Weighted clusters for the spin-1/2 XXZ model in a field on a bond-depleted body-centred cubic lattice, J = (1, 0.4, 0.6), Δ = 2, h = 1.2

Spins 1/2 sit on an infinite body-centred cubic lattice with 1/4 of its bonds removed. Its 3D cell has four sites (A, B1, B2, C), and C(1,1,0) is C shifted by (1,1,0) cells. Each cell's twelve bonds form three symmetry classes:
class 1, J₁ = 1: B1–C, B1–C(1,1,0), B2–C(1,0,1), B2–C(0,1,1) (making sheets)
class 2, J₂ = 0.4: A–B1(1,0,0), A–B1(0,−1,0), A–B2, A–B2(1,−1,0) (making sheets)
class 3, J₃ = 0.6: A–B1, A–B1(1,−1,0), A–B2(1,0,0), A–B2(0,−1,0) (making sheets)
H = Σ J (SˣᵢSˣⱼ + SʸᵢSʸⱼ + Δ SᶻᵢSᶻⱼ) − h Σ Sᶻᵢ counts each bond once, with Δ = 2, h = 1.2 and ħ = 1. Bound the ground-state energy per site, e.

Bounds are rounded outwards (lower ones down, upper ones up). Gaps and percentages come from the printed numbers.

Let t₁, t₂, t₃ be the means of ⟨SˣSˣ + SʸSʸ⟩ over each class, z₁, z₂, z₃ those of ⟨SᶻSᶻ⟩ over each class and m(A), m(B), m(C) those of ⟨Sᶻ⟩ over each letter's sites. Then e = t₁ + 0.4 t₂ + 0.6 t₃ + 2z₁ + 0.8 z₂ + 1.2 z₃ − 0.3 m(A) − 0.6 m(B) − 0.3 m(C). Let each bond take the field 0.3 |J| from an A site, 0.3 |J| from a B site and 0.3 |J| from a C site. One bond splits by its total Sᶻ, with levels −1, 0, 0.2, 0.8 in class 1; −0.4, 0, 0.08, 0.32 in class 2; −0.6, 0, 0.12, 0.48 in class 3. Term by term, e ≥ −1 − 0.4 − 0.6 = −2.0000.

Any state bounds e from above. These repeat a unit along the given cell vectors, perhaps with commuting or disjoint gates on top, so that interval arithmetic can evaluate them on the infinite lattice.
optimized unit | repeated by | e ≤
four unentangled spins | (1,0,0) (0,1,0) (0,0,1) | −1 + 10⁻⁶
four spins with 12 commuting gates exp(−iθSᶻSᶻ), one a bond, in local axes | (1,0,0) (0,1,0) (0,0,1) | −1.0580
one 16-site cluster | (2,−1,0) (1,0,1) (0,2,0) | −1.0339
one 16-site cluster joined by four 4-site gates | (2,0,0) (1,−2,0) (0,0,1) | −1.0516

For Anderson's cluster bound, spread one cell's total couplings, 4 for t₁, 1.6 for t₂, 2.4 for t₃, 8 for z₁, 3.2 for z₂, 4.8 for z₃, −1.2 for m(A), −2.4 for m(B) and −1.2 for m(C), over the matching terms in a cluster, to make an operator W. Averaged over its symmetry copies, ⟨W⟩ = 4e in the ground state, so e ≥ λ/4 for its lowest eigenvalue λ. The weights can be tuned, and other terms added with weights that cancel over equivalent places, since neither changes that average. These are six of 50 clusters tried with tuned weights, each the best trade-off of bound and simplicity in its size range, except IV, picked as a weaker contrast:
I, B1 with four of its six neighbours and one further site: B1, A, A(−1,1,0), B2, C, C(1,1,0)
II, a class-1 bond with five of its eight neighbours and one further site: B1, C, A(−1,0,0), B1(−1,−1,0), C(1,1,0), A, A(−1,1,0), B2
III, a class-1 bond with seven of its eight neighbours and one further site: B1, C, A(−1,0,0), B1(−1,−1,0), C(1,1,0), A, A(−1,1,0), B2, B2(−1,0,−1), B2(0,−1,−1)
IV, B1 with its six neighbours and three further sites: B1, A(−1,0,0), A(0,1,0), B2, A, A(−1,1,0), C, C(1,1,0), C(1,0,1), C(0,1,1)
V, a class-1 bond with its eight neighbours and two further sites: B1, C, A(−1,0,0), B1(−1,−1,0), A(0,1,0), A, A(−1,1,0), B2, C(1,1,0), B2(−1,0,−1), B2(0,−1,−1), B2(−1,−1,0)
VI, a class-1 bond with its eight neighbours and four further sites: B1, C, A(−1,0,0), B1(−1,−1,0), A(0,1,0), A, A(−1,1,0), B2, C(1,1,0), B2(−1,0,−1), B2(0,−1,−1), B2(−1,−1,0), B1(−1,0,0), B1(0,−1,0)

The table has certified lower bounds on e, with the number of free weights in brackets. The gap is from a row's best bound to the best trial state's energy, relative to that energy's magnitude, 1.0580.
cluster | sites | bonds by class | equal weights | tuned weights | added pair terms | added three-site terms | gap | seconds
I | 6 | 2+2+2 | −1.2128 | −1.2110 (1) | none free | none free | 14% | 0.5
II | 8 | 3+4+3 | −1.2028 | −1.1236 (14) | −1.1223 (18) | −1.1216 (50) | 6.0% | 2
III | 10 | 5+4+3 | −1.1661 | −1.0944 (17) | −1.0923 (25) | −1.0893 (76) | 3.0% | 8
IV | 10 | 4+4+4 | −1.1458 | none free | none free | none free | 8.3% | 0.3
V | 12 | 5+5+5 | −1.1245 | −1.0812 (25) | −1.0788 (49) | not run | 2.0% | 15
VI | 14 | 5+7+7 | −1.1297 | −1.0735 (30) | −1.0720 (64)* | not run | 1.3% | 79
A * marks a search that stopped early. On VI, tuned weights close 78% of the gap from −1.1297 and added pair terms 2.1%. The 8 sites of II beat the 10 of IV by 0.0242.

Number the sites of IV from 1 to 10. Equal weights put 1 for t₁ on 1–7, 1–8, 4–9, 4–10; 0.4 for t₂ on 1–2, 1–3, 4–5, 4–6; 0.6 for t₃ on 1–5, 1–6, 2–4, 3–4; 2 for z₁ on 1–7, 1–8, 4–9, 4–10; 0.8 for z₂ on 1–2, 1–3, 4–5, 4–6; 1.2 for z₃ on 1–5, 1–6, 2–4, 3–4; −0.3 for m(A) on 2, 3, 5, 6; −1.2 for m(B) on 1, 4; −0.3 for m(C) on 7, 8, 9, 10. For total Sᶻ = 1, 2, 3, 4, 5, W's lowest levels are −3.5660, −3.9204, −4.5832, −1.6000, 1.6000, and no other sector goes below the least of them. Interval Cholesky factorization proves W ≥ −4.5832, so e ≥ −1.1458.

The best lower bound is the table's entry for VI with added pair terms, whose certificate isn't printed. So −1.0720 ≤ e ≤ −1.0580, which is 0.0580 to 0.0720 below the unentangled state's −1. Diagonalizing 16 sites with periods (2,0,0) (0,2,0) (0,0,1) gives an uncertified −1.0637.
uncertified mean | optimum of cluster VI | best trial state | difference × coefficient in e
t₁ | −0.0954 | −0.0758 | 0.0196
t₂ | −0.0498 | −0.0264 | 0.0094
t₃ | −0.0602 | −0.0420 | 0.0109
z₁ | −0.2261 | −0.2355 | −0.0188
z₂ | −0.2276 | −0.2371 | −0.0076
z₃ | −0.2288 | −0.2382 | −0.0113
m(A) | 0.0341 | −0.4897 | 0.1571
m(B) | −0.0160 | 0.4828 | −0.2993
m(C) | 0.0362 | −0.4759 | 0.1536
The last column adds up to 0.0136, which differs from cluster VI's gap of 0.0140 owing to rounding.

Retuning cluster V, without added terms, at other values of h gives these bounds, beside some of its uncertified means:
h | e ≥ | m(A) | m(B) | m(C)
0.45 | −1.0755 | 0.29 | −0.27 | 0.27
0.7 | −1.0770 | 0.26 | −0.24 | 0.25
0.95 | −1.0788 | 0.22 | −0.20 | 0.22
1.45 | −1.0842 | 0.17 | −0.14 | 0.17
1.7 | −1.0880 | 0.15 | −0.12 | 0.15
2.2 | −1.0984 | 0.14 | −0.09 | 0.15
Used as a trial state at another h, the original ground state has energy e + (−0.25 m(A) − 0.5 m(B) − 0.25 m(C))(h − 1.2), which can't be below that row's bound. Since e ≤ −1.0580, h = 2.2 gives 0.25 m(A) + 0.5 m(B) + 0.25 m(C) ≤ (−1.0984 + 1.0580)/(−1) ≤ 0.041 and h = 0.45 gives 0.25 m(A) + 0.5 m(B) + 0.25 m(C) ≥ (−1.0755 + 1.0580)/0.75 ≥ −0.024.